Free energy of the spin-½ XYZ model on the triangular lattice with two types of bond at T = 12

The infinite triangular lattice has sites A, B and C in each cell (x,y). With a bare letter meaning cell 0, the bonds of type 1 are the translates of A–B, A–B(−1,0), A–B(0,−1), A–C, A–C(0,−1) and A–C(1,−1); those of type 2 are the translates of B–C, B–C(1,0) and B–C(1,−1). Each site has Pauli matrices X, Y, Z, and H is the sum of −XᵢXⱼ − 2 YᵢYⱼ − 4 ZᵢZⱼ over bonds of type 1 and −(1/4) XᵢXⱼ − (1/2) YᵢYⱼ − ZᵢZⱼ over bonds of type 2. Bound f = −T ln tr e^(−H/T) per site.

Bounds are rounded outwards (lower ones down, upper ones up). Gaps and their scale Δ come from the printed numbers, and Δ is rounded up.

Cover the lattice with copies of a tile of N sites. The product of their Gibbs states gives Nf ≤ −T ln tr e^(−H_tile/T) + ⟨cut bonds⟩ (Gibbs–Bogoliubov). For a lower bound, put bonds related by H's symmetries in one class, and divide each coupling in the tile by the share of its class that the tiles keep. H is then the mean of that tiling's symmetric images, and as f is concave in H, Nf is at least the scaled tile's free energy.

The tile 1 = A, 2 = B, 3 = C has these levels.
even number of ↓: on ↑↑↑, ↑↓↓, ↓↑↓, ↓↓↑, [−9, 1/4, 1, 1; 1/4, 7, −3, −3; 1, −3, 1, −3/4; 1, −3, −3/4, 1] gives −9.264, −1.541, 7/4, 9.055
odd number of ↓: on ↑↑↓, ↑↓↑, ↓↑↑, ↓↓↓, [1, −3/4, −3, 1; −3/4, 1, −3, 1; −3, −3, 7, 1/4; 1, 1, 1/4, −9] gives −9.264, −1.541, 7/4, 9.055
With them unrounded, the trace is 2e^(0.77201) + 2e^(0.1284) + 2e^(−0.1458) + 2e^(−0.7546) ≈ 9.2713, and the cut bonds average zero, so f ≤ −8.9076. Scaling 1–2, 1–3, 2–3 by 3 makes the trace 2e^(2.3160) + 2e^(0.385) + 2e^(−7/16) + 2e^(−2.26) ≈ 24.71, so f ≥ −12.8289.

These are the bounds from the tiles found to keep the most squared coupling, with times that leave out that search.
N | bonds kept | f ≥ | f ≤ | time
3 | 3 of 9 | −12.8289 | −8.9076 | 0.01 s
6 | 9 of 18 | −11.8443 | −9.2326 | 0.01 s
9 | 16 of 27 | −11.4696 | −9.4616 | 0.1 s

Now order the sites by y, then x, then letter. Give each a shield, a few earlier sites, and let h be its bonds to earlier sites. By strong subadditivity, f is at least the mean over sites of ⟨h⟩ − T[S(site and shield) − S(shield)]. Each term alone is at least −T ln λmax(R), where R is e^(−h/T) traced over the site.
A has the earlier neighbours B(−1,0), C(1,−1), C(0,−1), B(0,−1), and R spans 2.000 to 4.179. Its shield then grows by C(−1,0).
B has the earlier neighbours A, C(1,−1), and R has eigenvalues 2.077, 2.109, 2.194, 2.216. Its shield then grows by C(2,−1), B(1,−1), B(−1,0).
C has the earlier neighbours B, A, B(−1,0), and R has eigenvalues 2.055 (×2), 2.140 (×2), 2.152 (×2), 2.287 (×2). Its shield then grows by C(−1,0), C(2,−1).
So −4 ln(4.179 × 2.216 × 2.287) gives f ≥ −12.22. The Markov entropy decomposition instead minimizes that mean over density matrices that agree wherever their images under H's symmetries overlap, with shields grown to k sites. Its gap to the best tiling's f ≤ −9.4616 is given relative to Δ = 2.26, the most that the best lower bound lets f lie below −T ln 2.
k | unknown averages | f ≥ | gap/Δ | time
2 | 63 | −10.9721 | 67% | 0.3 s
3 | 87 | −10.9601 | 66% | 0.2 s
4 | 213 | −10.6430 | 52% | 0.5 s
5 | 1185 | −10.5702 | 49% | 12 s

These are some uncertified averages in the density matrices that attain those bounds, with a dash where none of them holds the sites.
average | k = 2 | k = 3 | k = 5
⟨XX⟩ on A, B | 0.003 | 0.003 | 0.009
⟨YY⟩ on A, B | 0.107 | 0.099 | 0.095
⟨ZZ⟩ on A, B | 0.566 | 0.568 | 0.541
⟨XX⟩ on B, C | 0.009 | 0.006 | 0.010
⟨YY⟩ on B, C | 0.055 | 0.044 | 0.052
⟨ZZ⟩ on B, C | 0.452 | 0.452 | 0.431
⟨ZZ⟩ on B(−1,0), C(1,−1) | 0.458 | 0.455 | 0.468
⟨ZZ⟩ on B(−1,0), B(0,−1) | 0.913 | 0.924 | 0.410
⟨ZZ⟩ on A, C(2,−1) | – | 0.584 | 0.766

With translations as the only lattice symmetry, k = 4 gives −10.7285. For comparison, the high-temperature series −T ln 2 − (693/32)T⁻¹ − (163/8)T⁻² − (34629/1024)T⁻³ is no bound. It is set beside the bounds on f here.
T | k = 4 ≥ | tiles ≤ | series
48 | −33.743 | −33.548 | −33.731
24 | −17.642 | −17.196 | −17.576
12 | −10.643 | −9.461 | −10.284
6 | −9.100 | −6.449 | −8.491
3 | −9.051 | −5.754 | −12.815